Levels of a spiked oscillator in two dimensions, bounded by its classical partition function

In the continuum in two dimensions, H = −∇² + V(r) (ħ = 1, mass ½), with V(r) = r² + 1/r³. Bound the lowest level E for |m| = 0, 1, 2, 4, 5, 7 and 9, from integrals of the Boltzmann factor e^(−tV). Errors, in brackets, are relative to the kinetic energy.

Bounds are rounded outwards (lower ones down, upper ones up). Errors come from the printed numbers, unless stated otherwise.

Dividing out r^|m| makes each of these levels a ground state in D = 2 + 2|m| dimensions. There the classical partition function is Z = cJ/t^(D/2), with J = ∫r^(D−1) e^(−tV) dr and c = 2^(1−D)/Γ(D/2). Golden–Thompson gives e^(−tE) ≤ Z for every t (Symanzik's bound). One can instead bound the kinetic energy by the density's entropy (log-Sobolev), and then use Gibbs' variational principle. That raises the bound to E ≥ (D ln(e/2) − ln Z)/t, which is exact for an oscillator. For comparison, Hardy's inequality gives E ≥ min[V + 0.25(D − 2)²/r²]. From above, ψ = e^(−tV/2) has the energy ⟨V⟩ + 0.25t²⟨V′²⟩, where V′ = 2r − 3/r⁴. Integrals are enclosed in interval arithmetic, and errors are measured from the middle of a validated node count's interval.

For m = 0, D = 2, c = 1/2 and 4.211 < E < 4.212, with a kinetic energy near 1.13.
- Symanzik, at t = 1.8: J ≈ 0.02073 and ln Z ≈ −5.157, so E ≥ 2.86 (120%).
- Log-Sobolev, at t = 1.2: J ≈ 0.08579, so tE is at least about 0.614 + 3.331, and E ≥ 3.28 (82%). Numerically, Gibbs' step causes 26% of the unrounded error.
- The trial state, at t = 0.57: ⟨V⟩ ≈ 3.174 and ⟨V′²⟩ ≈ 17.544, so E ≤ 4.60 (34%).

The log-Sobolev bound in the other sectors:
|m| | c | t | J | ln Z | lower
1 | 1/8 | 1.1 | 0.2072 | −3.844 | 4.61 (15%)
2 | 1/64 | 1.1 | 0.51045 | −5.1173 | 6.325 (2.1%)
4 | 1/12288 | 1.02 | 9.48309 | −7.26588 | 10.1317 (0.076%)
5 | 1/245760 | 1.01 | 51.3457 | −8.53323 | 12.0945 (0.021%)
7 | 1/165150720 | 1.005 | 2287.036 | −11.227257 | 16.05661 (0.0028%)
9 | 1/190253629440 | 1.003 | 169397.35 | −13.9615766 | 20.038517 (0.00059%)

The other two lower bounds, the trial state's upper bound, and the true level with its uncertified kinetic energy:
|m| | Hardy | Symanzik | trial state | E between | ⟨T⟩
1 | 2.71 (128%) | 3.70 (69%) | 5.17 (18%) | 4.865 and 4.866 | 1.69
2 | 4.32 (75%) | 4.86 (55%) | 6.54 (5.6%) | 6.3836 and 6.3837 | 2.77
4 | 8.12 (41%) | 7.55 (53%) | 10.154 (0.38%) | 10.13542 and 10.13543 | 4.90
5 | 10.08 (34%) | 8.97 (53%) | 12.1021 (0.11%) | 12.09575 and 12.09576 | 5.93
7 | 14.05 (25%) | 11.85 (53%) | 16.0579 (0.013%) | 16.056836 and 16.056837 | 7.96
9 | 18.03 (20%) | 14.77 (53%) | 20.03883 (0.0026%) | 20.0385755 and 20.0385756 | 9.97

Hardy beats Symanzik for |m| = 4, 5, 7 and 9, but never beats log-Sobolev here.